Which of these lower bounds are real? 9 electrons in 7 orbitals of the radical C[C]1CO1

The radical C₃H₅O (SMILES C[C]1CO1, with its heavy atoms numbered from the left). Bond lengths in Å: C2–C3 1.45; C3–H9 1.09. We keep 9 electrons in 7 localized ROHF/6-31G* orbitals of the doublet, and freeze the other 22. Filled in the mean field: 1 = sp(O), 2 = σ(C2–C3), 3 = σ(C3–H9), 4 = p(O). Half filled: 5 = sp(C2). Empty: 6 = σ*(C2–C3), 7 = σ*(C3–H9).
H = Σ h_pq E_pq + ½ Σ (pq|rs) (E_pq E_rs − δ_qr E_ps), where E_pq = a†_p↑ a_q↑ + a†_p↓ a_q↓. It is defined by its integrals rounded to whole millihartree, with h_pq = h_qp and (pq|rs) = (qp|rs) = (rs|pq). Only the (pq|pq) of at least 1 and the others of size 20 or more are shown.
h11 = −4425, h22 = −3879, h33 = −3509, h44 = −4113, h55 = −3021, h66 = −3009, h77 = −2611, h12 = 81, h23 = −101, h25 = 58, h26 = 41, h34 = 91, h35 = 33, h36 = 74, h37 = −369, h45 = 181, h47 = −65, h56 = −54, h57 = 24
(11|11) = 878, (11|22) = 294, (11|33) = 254, (11|44) = 688, (11|55) = 317, (11|66) = 300, (11|77) = 258, (22|22) = 688, (22|33) = 400, (22|44) = 346, (22|55) = 440, (22|66) = 615, (22|77) = 406, (33|33) = 705, (33|44) = 281, (33|55) = 247, (33|66) = 406, (33|77) = 644, (44|44) = 713, (44|55) = 362, (44|66) = 348, (44|77) = 285, (55|55) = 567, (55|66) = 450, (55|77) = 252, (66|66) = 605, (66|77) = 411, (77|77) = 640
(12|12) = 4, (13|13) = 1, (14|14) = 99, (15|15) = 13, (16|16) = 2, (17|17) = 2, (23|23) = 16, (24|24) = 4, (25|25) = 30, (26|26) = 148, (27|27) = 16, (34|34) = 3, (35|35) = 5, (36|36) = 22, (37|37) = 156, (45|45) = 45, (46|46) = 3, (47|47) = 6, (56|56) = 29, (57|57) = 6, (67|67) = 20
(11|37) = 34, (11|45) = −112, (11|47) = 39, (22|12) = −24, (22|36) = −33, (22|37) = 92, (22|45) = 34, (22|56) = 31, (33|25) = −33, (33|26) = −96, (33|27) = 20, (33|35) = 22, (33|47) = −25, (33|56) = 28, (44|37) = 41, (44|45) = −96, (44|47) = 35, (55|25) = 39, (55|26) = 99, (55|35) = −20, (55|37) = 35, (55|45) = 53, (55|57) = 28, (66|12) = −20, (66|36) = −23, (66|37) = 96, (66|45) = 35, (77|25) = −29, (77|26) = −96, (77|47) = −25, (77|56) = 28
(14|15) = −31, (25|26) = 25, (26|37) = −38, (26|45) = 23

Several shortcuts offer a lower bound on the lowest doublet level without proving a gap. The aim is to refute each with a trial state, or else to prove it properly. The exact low levels and their states were computed first, by diagonalization. No proof relies on them, but they were used to pose the problem, and help to choose where to start and when to stop. A ket such as |222uud0⟩ is the normalized, spin-adapted configuration with those occupations n1, n2, …, where u and d are single electrons that raise and lower the running spin by ½ (Condon–Shortley phases, creators in orbital order). Numbers are shown rounded, so 0.00 need not be exactly zero, and bounds are rounded outwards. Any number whose inputs aren't all shown comes from unrounded values, and a list of the lowest or largest may stop within a tie.

Setting up
E₁ ≤ E₂ ≤ … are the levels of H on the 490 doublet configurations of 9 electrons.
Measure energies from ⟨2222u00|H|2222u00⟩ = −20452. The mean field of |2222u00⟩, F_pq = h_pq + Σ_r n_r [(pq|rr) − ½(pr|rq)], has F11 = −868.5, F22 = −710, F33 = −709.5, F44 = −536.5, F55 = −98.5, F66 = 589.5, F77 = 644, F12 = 43.5, F23 = −85.5, F25 = −19.5, F34 = 59.5, F45 = −28.5, F57 = 13 and F67 = 31.5, with the rest at most 11.5 in size.
The lowest diagonal energies:
  |2222u00⟩ at 0
  ⟨222u200|H|222u200⟩ = F55 − F44 + ½(55|55) − (44|55) + ½(45|45) = −98.5 + 536.5 + ½·567 − 362 + ½·45 = 382 (p(O) → sp(C2))
  ⟨2u22200|H|2u22200⟩ = F55 − F22 + ½(55|55) − (22|55) + ½(25|25) = −98.5 + 710 + ½·567 − 440 + ½·30 = 470 (σ(C2–C3) → sp(C2))
  ⟨22220u0|H|22220u0⟩ = F66 − F55 + ½(55|55) − (55|66) + ½(56|56) = 589.5 + 98.5 + ½·567 − 450 + ½·29 = 536 (sp(C2) → σ*(C2–C3))
  |22u2200⟩ at 650, |u222200⟩ at 743

A trial state for E₁
Let ψ be the normalized lowest state in a trial space of selected configurations, with the mean μ (an upper bound), the residual r = (H − μ)ψ and the variance σ² = |r|². Select |2222u00⟩ and |2202u02⟩. Their matrix's lower triangle:
  |2222u00⟩: 0
  |2202u02⟩: 156, 1788
Then μ = −13.5 and σ² = 31300. Here ψ = 1.00|2222u00⟩ − 0.09|2202u02⟩. The trial space holds the lowest configuration and the one that couples to it most. It was picked from eight simple trial spaces, favouring those for which the exact level shows that shortcuts fail. If the first level is E and the second is at least β > μ, then ⟨(H − E)(H − β)⟩ ≥ 0 gives Temple's bound E ≥ μ − σ²/(β − μ), whose last term is the loss.

The shortcuts (none of them proved, with Δ = H_ff − μ)
  (a) Temple's formula with the second Ritz value: β = 1801.5 gives −13.5 − 31320/1815 = −30.8
  (b) Temple's formula with the second diagonal energy: β = 382 gives −13.5 − 31320/395.5 = −92.7
  (c) Weinstein's μ − σ, as some level lies within σ of μ: −13.5 − √31320 = −190.5
  (d) Second order, doubled for safety, μ − 2 Σ r²/Δ: −13.5 − 2(147²/1742 + 43²/1595 + 31²/1838 + …) = −50.7
  (e) The line through the lowest configuration's and ψ's variance and mean, at zero variance: −13.5·55700/(55700 − 31300) = −30.8

What could they have missed?
A configuration with coupling r that lies Δ higher should lower a state by the gain √(Δ²/4 + r²) − Δ/2. The gains for ψ add up to 19, as if its residual lay 31300/18.5 = 1700 above μ, so any β much above 1700 is suspect. But the residual can't warn of a state that ψ barely couples to. Each low configuration, less the gains from those above it:
  |2222u00⟩: 0 − 32 = −32, with 1.00 in ψ
  |222u200⟩: 382 − 62 = 320, with r = 2.0
  |2u22200⟩: 470 − 83 = 387, with r = 0
  |22220u0⟩: 536 − 56 = 480, with r = 2.0

To second order, E₁ ≈ −32. So try to prove E₁ > −190.5, which takes a lower bound on E₁.

A lower bound on E₁
The bootstrap bounds an operator from below by writing it, at fixed electron number and spin, as a constant plus spin-summed squares |O|² = O†O of combinations of aa, a†a† or a†a (the P, Q and G conditions). Its certificates are checked exactly but not printed. The bootstrap of H itself gives E₁ ≥ −35.3. Below, S_pq = ½ a†_p σ a_q is a spin density. In |2222u00⟩ the squares add up to 35.3, with 19 from densities, 10 from spin densities, 4 from hole pairs and the rest from electron pairs. That includes 14 from 235|E_37 − E_26 − 0.2(n5 − 1) + 0.2(n2 − 2) − 0.12E_62 + …|² and 7.6 from 400|S_26 − 0.4S_37 − 0.2S_22 − 0.2S_66 − 0.09S_62 + …|².

Hence E₁ ≥ −35.3, which is above −50.7. So (b), (c) and (d) are true.

To second order, E₁ ≈ −32.0. So try to prove E₁ < −30.8, which takes an upper bound on E₁.

Improving the trial state for E₁
Each addition cancels its share of σ², but brings new residuals.
Candidates to add:
  |2uu2udd⟩: r = 0.996·35.4 − 0.086·54 = 30.6, Δ = 1838, gain 0.51, share 3%
  |2ud2uud⟩: r = 0.996·44 − 0.086·8.7 = 43, Δ = 1595, gain 1.2, share 6%
  |2022u20⟩ (σ(C2–C3)² → σ*(C2–C3)²): r = 0.996·148 = 147, Δ = 1742, gain 12, share 69%
This step's goal is to bring the upper bound on E₁ below −31.7. Steps of up to three configurations were tried, but the best of each size falls short of that. Add them all. Then μ = −27.28 and σ² = 7000.
The largest |r| are 27 on |2002u22⟩, 27 on |20222u0⟩ and 23 on |2ud2udu⟩. Totals above each cut:
  above 20: five configurations, gain 1.7, share 40%
  above 10: 17 configurations, gain 3.5, share 81%
  above 5: 38 configurations, gain 4.2, share 95%
  above 3: 51 configurations, gain 4.3, share 98%
This step's goal is to bring the upper bound on E₁ below −30.9. Of the cuts on |r| that were tried (20, 10 and 5), take the highest that meets the goal. Add all above 5, and then any whose new residuals are above it, which takes the trial space from five to 46 configurations. Then μ = −31.498 and σ² = 456.

Hence E₁ ≤ −31.4, which is below −30.8. So (a) and (e) are false.

Result
So E₁ lies in [−35.3, −31.4], a window of 3.9.
  (a) −30.8: false, by at least 0.6
  (b) −92.7: true, with at least 57 to spare
  (c) −190.5: true, with at least 155 to spare
  (d) −50.7: true, with at least 15 to spare
  (e) −30.83: false, by at least 0.57
Diagonalization gives E₁ = −31.80 and E₂ = 318 (computed). So (b) reached a true bound from a false β.

A second case: 5 electrons in 6 orbitals of the radical C[C]1CO1

The radical C₃H₅O (SMILES C[C]1CO1, with its heavy atoms numbered from the left). Bond lengths in Å: C2–C3 1.45; C2–O 1.36. We keep 5 electrons in 6 localized ROHF/6-31G* orbitals of the doublet, and freeze the other 26. Filled in the mean field: 1 = σ(C2–O), 2 = σ(C2–C3). Half filled: 3 = sp(C2). Empty: 4 = σ*(C2–C3), 5 = σ*(C2–O), 6 = outer hybrid(C2) + hybrid(C3). Outer orbitals lie beyond the valence shells.
Now H has these integrals:
h11 = −2956, h22 = −2637, h33 = −2099, h44 = −1761, h55 = −1942, h66 = −1071, h12 = −223, h13 = −8, h14 = −56, h15 = −92, h16 = 181, h23 = −25, h24 = −210, h25 = −98, h26 = −261, h34 = −1, h35 = −31, h36 = −48, h45 = 13, h46 = −78, h56 = 68
(11|11) = 808, (11|22) = 412, (11|33) = 444, (11|44) = 423, (11|55) = 686, (11|66) = 387, (22|22) = 688, (22|33) = 440, (22|44) = 615, (22|55) = 454, (22|66) = 454, (33|33) = 567, (33|44) = 450, (33|55) = 489, (33|66) = 407, (44|44) = 605, (44|55) = 471, (44|66) = 434, (55|55) = 670, (55|66) = 415, (66|66) = 402
(12|12) = 10, (13|13) = 19, (14|14) = 12, (15|15) = 168, (16|16) = 26, (23|23) = 30, (24|24) = 148, (25|25) = 19, (26|26) = 53, (34|34) = 29, (35|35) = 34, (36|36) = 17, (45|45) = 23, (46|46) = 34, (56|56) = 28
(11|12) = 18, (11|13) = −20, (11|14) = 34, (11|15) = −83, (11|16) = −82, (11|24) = 58, (11|25) = 35, (11|26) = 50, (11|34) = −21, (11|35) = 43, (11|36) = 5, (11|45) = 12, (11|46) = 10, (11|56) = −54, (22|12) = 18, (22|14) = 11, (22|15) = 60, (22|16) = −24, (22|23) = −10, (22|24) = 11, (22|25) = 26, (22|26) = 104, (22|34) = 31, (22|35) = −15, (22|36) = 20, (22|45) = 32, (22|46) = 34, (22|56) = −14, (33|12) = 5, (33|13) = 27, (33|14) = −3, (33|15) = 72, (33|16) = −42, (33|23) = 39, (33|24) = 99, (33|25) = 7, (33|26) = 57, (33|34) = −6, (33|35) = 4, (33|36) = 26, (33|46) = 39, (33|56) = −42, (44|12) = 13, (44|13) = 4, (44|14) = 6, (44|15) = 68, (44|16) = −32, (44|23) = −10, (44|24) = 18, (44|25) = 19, (44|26) = 97, (44|34) = 17, (44|35) = −11, (44|36) = 22, (44|45) = 25, (44|46) = 33, (44|56) = −28, (55|12) = 15, (55|13) = −9, (55|14) = 23, (55|15) = −7, (55|16) = −74, (55|23) = 4, (55|24) = 92, (55|25) = 29, (55|26) = 62, (55|34) = −20, (55|35) = 18, (55|36) = 15, (55|45) = 15, (55|46) = 29, (55|56) = −62, (66|13) = 7, (66|15) = 54, (66|16) = −27, (66|23) = 14, (66|24) = 58, (66|25) = 4, (66|26) = 43, (66|34) = 10, (66|35) = −6, (66|36) = 15, (66|45) = 4, (66|46) = 30, (66|56) = −19
(12|14) = 8, (12|15) = 3, (12|16) = −3, (12|25) = 12, (12|26) = 9, (12|45) = 13, (13|14) = −6, (13|15) = 30, (13|16) = −3, (13|23) = 6, (13|24) = 7, (13|35) = 11, (13|45) = −3, (13|46) = 4, (13|56) = −5, (14|15) = −12, (14|16) = −5, (14|25) = 12, (14|26) = 3, (14|34) = 3, (14|45) = 13, (15|16) = −13, (15|23) = 6, (15|24) = 46, (15|26) = 16, (15|34) = −7, (15|35) = −15, (15|36) = 7, (15|45) = 8, (15|46) = 19, (15|56) = −27, (16|24) = −16, (16|25) = −5, (16|26) = −11, (16|34) = 4, (16|35) = −8, (16|45) = −3, (16|46) = −8, (16|56) = 20, (23|24) = 25, (23|25) = −5, (23|26) = 4, (23|34) = 15, (23|35) = 3, (23|36) = 6, (23|45) = −6, (23|46) = 13, (24|25) = 5, (24|26) = 17, (24|34) = −18, (24|35) = −9, (24|36) = 19, (24|45) = −3, (24|46) = 48, (24|56) = −17, (25|26) = 13, (25|35) = 4, (25|45) = 19, (25|46) = 3, (26|34) = 10, (26|36) = 10, (26|45) = 11, (26|46) = 20, (26|56) = −12, (34|36) = 3, (34|46) = 5, (34|56) = 6, (35|36) = −7, (35|56) = −5, (36|46) = 11, (36|56) = −4, (46|56) = −10

Several shortcuts offer a lower bound on the lowest doublet level without proving a gap. The aim is to refute each with a trial state, or else to prove it properly. Again the exact levels and states were used to pose the problem, and help to choose where to start and when to stop.

Setting up
E₁ ≤ E₂ ≤ … are the levels of H on the 210 doublet configurations of 5 electrons.
Measure energies from ⟨22u000|H|22u000⟩ = 2h11 + 2h22 + h33 + (11|11) + (22|22) + 4(11|22) + 2(11|33) + 2(22|33) − 2(12|12) − (13|13) − (23|23) = −2·2956 − 2·2637 − 2099 + 808 + 688 + 4·412 + 2·444 + 2·440 − 2·10 − 19 − 30 = −8442. The mean field of |22u000⟩ has F11 = −899.5, F22 = −710, F33 = −96.5, F44 = 590.5, F55 = 623, F66 = 930.5, F12 = −185, F13 = −14.5, F23 = −15.5, F36 = 14, F45 = 108, F46 = 35.5 and F56 = −106.5, with the rest at most 3 in size.
The lowest diagonal energies:
  |22u000⟩ at 0
  ⟨2u2000|H|2u2000⟩ = F33 − F22 + ½(33|33) − (22|33) + ½(23|23) = −96.5 + 710 + ½·567 − 440 + ½·30 = 472 (σ(C2–C3) → sp(C2))
  ⟨2200u0|H|2200u0⟩ = F55 − F33 + ½(33|33) − (33|55) + ½(35|35) = 623 + 96.5 + ½·567 − 489 + ½·34 = 531 (sp(C2) → σ*(C2–O))
  |220u00⟩ at 535, |u22000⟩ at 652, |2udu00⟩ at 804.5

A trial state for E₁
Select |22u000⟩ and |02u020⟩. Their matrix's lower triangle:
  |22u000⟩: 0
  |02u020⟩: 168, 2115
Then μ = −13.26 and σ² = 41100. Here ψ = 1.00|22u000⟩ − 0.08|02u020⟩. The trial space holds the lowest configuration and the one that couples to it most. It was picked from eight simple trial spaces, favouring those for which the exact level shows that shortcuts fail.

The shortcuts (none of them proved, with Δ = H_ff − μ)
  (a) Temple's formula with the second Ritz value: β = 2128.26 gives −13.26 − 41100/2141.5 = −32.5
  (b) Temple's formula with the second diagonal energy: β = 472 gives −13.3 − 41150/485 = −98.1
  (c) Weinstein's μ − σ, as some level lies within σ of μ: −13.26 − √41150 = −216.1
  (d) The line through the lowest configuration's and ψ's variance and mean, at zero variance: −13.3·69800/(69800 − 41100) = −32.3
One other shortcut is left out, as too close to the exact level to call.

What could they have missed?
The gains for ψ add up to 22, as if its residual lay 41100/22.3 = 1800 above μ, so any β much above 1800 is suspect. Each low configuration, less the gains from those above it:
  |22u000⟩: 0 − 36 = −36, with 1.00 in ψ
  |2u2000⟩: 472 − 156 = 316, with r = −4.0
  |2200u0⟩: 531 − 160 = 371, with r = 2.4
  |220u00⟩: 535 − 47 = 488, with r = 0

To second order, E₁ ≈ −36. So try to prove E₁ > −216.1, which takes a lower bound on E₁.

A lower bound on E₁
The bootstrap of H itself gives E₁ ≥ −40.7. In |22u000⟩ the squares add up to 40.7, with 20 from densities, 14 from spin densities, 4 from hole pairs and the rest from electron pairs. That includes 17 from 270|E_15 + 0.8E_24 + 0.3E_26 − 0.2E_16 + 0.12E_51 + …|² and 9.0 from 282|S_15 + 0.9S_24 + 0.3S_56 − 0.2S_55 − 0.1S_51 + …|².

Hence E₁ ≥ −40.7, which is above −98.1. So (b) and (c) are true.

To second order, E₁ ≈ −35.6. So try to prove E₁ < −32.3, which takes an upper bound on E₁.

Improving the trial state for E₁
Candidates to add:
  |20u200⟩ (σ(C2–C3)² → σ*(C2–C3)²): r = 0.997·148 = 148, Δ = 1743, gain 12, share 53%
  |20u002⟩: r = 0.997·53 = 52.8, Δ = 2674, gain 1.0, share 7%
  |uuudd0⟩: r = 0.997·48 − 0.079·65 = 43, Δ = 1999, gain 0.92, share 4%
  |uuddu0⟩: r = 0.997·29 − 0.079·40 = 26, Δ = 1888, gain 0.36, share 2%
  |uduud0⟩: r = −0.997·50 + 0.079·17 = −49, Δ = 1756, gain 1.4, share 6%
  |ududu0⟩: r = 0.997·29 − 0.079·10 = 28, Δ = 1757, gain 0.45, share 2%
  |uuu0dd⟩: r = −0.997·30 + 0.079·23 = −28, Δ = 2357, gain 0.33, share 2%
  |0220u0⟩: r = −0.997·30 − 0.079·34 = −32.6, Δ = 1829, gain 0.58, share 3%
This step's goal is to bring the upper bound on E₁ below −32.4. Steps of up to six configurations were tried, but the best of each size falls short of that. The step taken has one more, so as not to split a near-tie in the estimates. Add all but |uuddu0⟩, the best seven of these for μ. Then μ = −29.6 and σ² = 11000.
The largest |r| are 29 on |02uud0⟩, 28 on |00u220⟩ and 27 on |202u00⟩. Totals above each cut:
  above 20: seven configurations, gain 2.0, share 40%
  above 10: 27 configurations, gain 4.9, share 85%
  above 5: 47 configurations, gain 5.5, share 96%
This step's goal is to bring the upper bound on E₁ below −32.4. Of the cuts on |r| that were tried (20 and 10), take the highest that meets the goal. Add all above 10, and then any whose new residuals are above it, which takes the trial space from nine to 39 configurations. Then μ = −34.8 and σ² = 1520.

Hence E₁ ≤ −34.8, which is below −32.5. So (a) and (d) are false.

Result
So E₁ lies in [−40.7, −34.8], a window of 5.9.
  (a) −32.5: false, by at least 2.3
  (b) −98.1: true, with at least 57 to spare
  (c) −216.1: true, with at least 175 to spare
  (d) −32.32: false, by at least 2.4
Diagonalization gives E₁ = −35.61 and E₂ = 320 (computed). So (b) reached a true bound from a false β.